The spinless Salpeter equation for a particle of mass 2 in a potential that changes its power

In the continuum in three dimensions (ħ = c = 1), H = √(p² + 4) + V(r), with V = 0.5√(1 + r⁴). Bound the lowest level E for ℓ = 0, 1 and 3. Gaps are relative to the kinetic energy, without the rest mass.

Bounds are rounded outwards (lower ones down, upper ones up). Gaps and other percentages come from the printed numbers.

Two local substitutes for the root give lower bounds. One is Herbst's inequality, which in the sector ℓ is |p| ≥ C/r with C = 2Γ(ℓ/2 + 1)²/Γ(ℓ/2 + ½)². It's applied after √(p² + 4) ≥ s|p| + 2√(1 − s²) for any s in [0, 1]. The other uses that the square root is operator monotone: for any φ(r), 4 + p² ≥ M = 4 + φ′ + (2ℓ + 2)φ/r − φ², so H ≥ V + √M if M ≥ 0. From above, the root lies below each tangent (4 + p² + μ²)/(2μ), which gives a Schrödinger operator, and Ritz's method can take it exactly in momentum space. All bounds are proved in interval arithmetic. Brackets show the gap to the best bound on the other side.

For ℓ = 0, where the kinetic energy is about 0.459 (uncertified):
- With C = 2/π and s = 0.38, V + 0.38C/r ≥ 0.8954, with its minimum at r ≈ 0.78, and the mass adds about 1.8500, so E ≥ 2.745 (105%).
- φ = 6r/(4 + r²) gives M = 4 + 18/(4 + r²) − 48r²/(4 + r²)² and E ≥ 3.088 (31%), tightest at r ≈ 1.1.
- φ = 3r/(4 + r²) + 16r/(25 + r²) gives M = 4 + 9/(4 + r²) + 48/(25 + r²) − 15r²/(4 + r²)² − 96r²/((25 + r²)(4 + r²)) − 288r²/(25 + r²)² and E ≥ 3.132 (21%), tightest at r ≈ 1.0.
- The best φ solves a Klein–Gordon problem: a validated node count shows 4 + p² ≥ max(3.2214 − V, 0)², so E ≥ 3.2214 (1.5%).
- The nonrelativistic tangent μ = 2 adds 2 to the level of p²/4 + V, at most 1.29912, so E ≤ 3.2992 (17%).
- The tangent μ = 2.47 adds about 2.04472 to the level of p²/4.94 + V, at most 1.20454, so E ≤ 3.2493 (6.1%).
- The radial function e^(−1.7r) has ⟨V⟩ ≈ 0.79504 and ⟨p²⟩ = 2.89, so Jensen's inequality would put its kinetic term below 2.62489. Its momentum density, ∝ p²/(p² + 2.89)⁴, gives about 2.54787, so E ≤ 3.3430 (26%).
- Polynomials of 4, 6 and 8 terms times e^(−6r) give E ≤ 3.3393, 3.2304 and 3.2283 (1.7 s).
So 3.2214 ≤ E ≤ 3.2283, a gap of 1.5%. The last Ritz step gained 30% of that.

For ℓ = 1, where the kinetic energy is about 0.794 (uncertified):
- With C = π/2 and s = 0.59, V + 0.59C/r ≥ 1.6262, with its minimum at r ≈ 1.1, and the mass adds about 1.6148, so E ≥ 3.241 (65%).
- φ = 8r/(4 + r²) gives M = 4 + 40/(4 + r²) − 80r²/(4 + r²)² and E ≥ 3.599 (20%), tightest at r ≈ 1.3.
- φ = 12r/(4 + r²) − 1.78r/(1 + r²) gives M = 4 − 8.9/(1 + r²) + 60/(4 + r²) + 0.3916r²/(1 + r²)² + 42.72r²/((1 + r²)(4 + r²)) − 168r²/(4 + r²)² and E ≥ 3.673 (11%), tightest at r ≈ 0 and 1.4.
- The best φ gives E ≥ 3.7505 (1.1%).
- The nonrelativistic tangent μ = 2 adds 2 to the level of p²/4 + V, at most 1.93075, so E ≤ 3.9308 (23%).
- The tangent μ = 2.81 adds about 2.11674 to the level of p²/5.62 + V, at most 1.67307, so E ≤ 3.7899 (5.0%).
- The radial function r e^(−2.2r) has ⟨V⟩ ≈ 0.98172 and ⟨p²⟩ = 4.84, so Jensen's inequality would put its kinetic term below 2.97322. Its momentum density, ∝ p⁴/(p² + 4.84)⁶, gives about 2.88755, so E ≤ 3.8693 (15%).
- Polynomials of 4, 6 and 8 terms times r e^(−6r) give E ≤ 3.84032, 3.75925 and 3.75893 (1.6 s).
So 3.7505 ≤ E ≤ 3.75893, a gap of 1.1%. The last Ritz step gained 3.8% of that.

For ℓ = 3, where the kinetic energy is about 1.45 (uncertified):
- With C = 9π/8 and s = 0.78, V + 0.78C/r ≥ 3.065, with its minimum at r ≈ 1.5, and the mass adds about 1.252, so E ≥ 4.31 (34%).
- φ = 11r/(4 + r²) gives M = 4 + 99/(4 + r²) − 143r²/(4 + r²)² and E ≥ 4.62 (13%), tightest at r ≈ 1.6.
- φ = 15r/(4 + r²) − 2.2r/(1 + r²) gives M = 4 − 19.8/(1 + r²) + 135/(4 + r²) − 0.44r²/(1 + r²)² + 66r²/((1 + r²)(4 + r²)) − 255r²/(4 + r²)² and E ≥ 4.68 (8.4%), tightest at r ≈ 1.6.
- The best φ gives E ≥ 4.7936 (0.56%).
- The nonrelativistic tangent μ = 2 adds 2 to the level of p²/4 + V, at most 3.27424, so E ≤ 5.2743 (33%).
- The tangent μ = 3.5 adds about 2.32143 to the level of p²/7 + V, at most 2.52194, so E ≤ 4.8434 (3.4%).
- The radial function r³ e^(−3r) has ⟨V⟩ ≈ 1.38108 and ⟨p²⟩ = 9, so Jensen's inequality would put its kinetic term below 3.60556. Its momentum density, ∝ p⁸/(p² + 9)¹⁰, gives about 3.51333, so E ≤ 4.8945 (7.0%).
- Polynomials of 4, 6 and 8 terms times r³ e^(−6r) give E ≤ 4.81727, 4.80185 and 4.80168 (1.9 s).
So 4.7936 ≤ E ≤ 4.80168, a gap of 0.56%. The last Ritz step gained 2.1% of that.

The step from ℓ = 0 to ℓ = 1 is therefore between 0.522 and 0.538.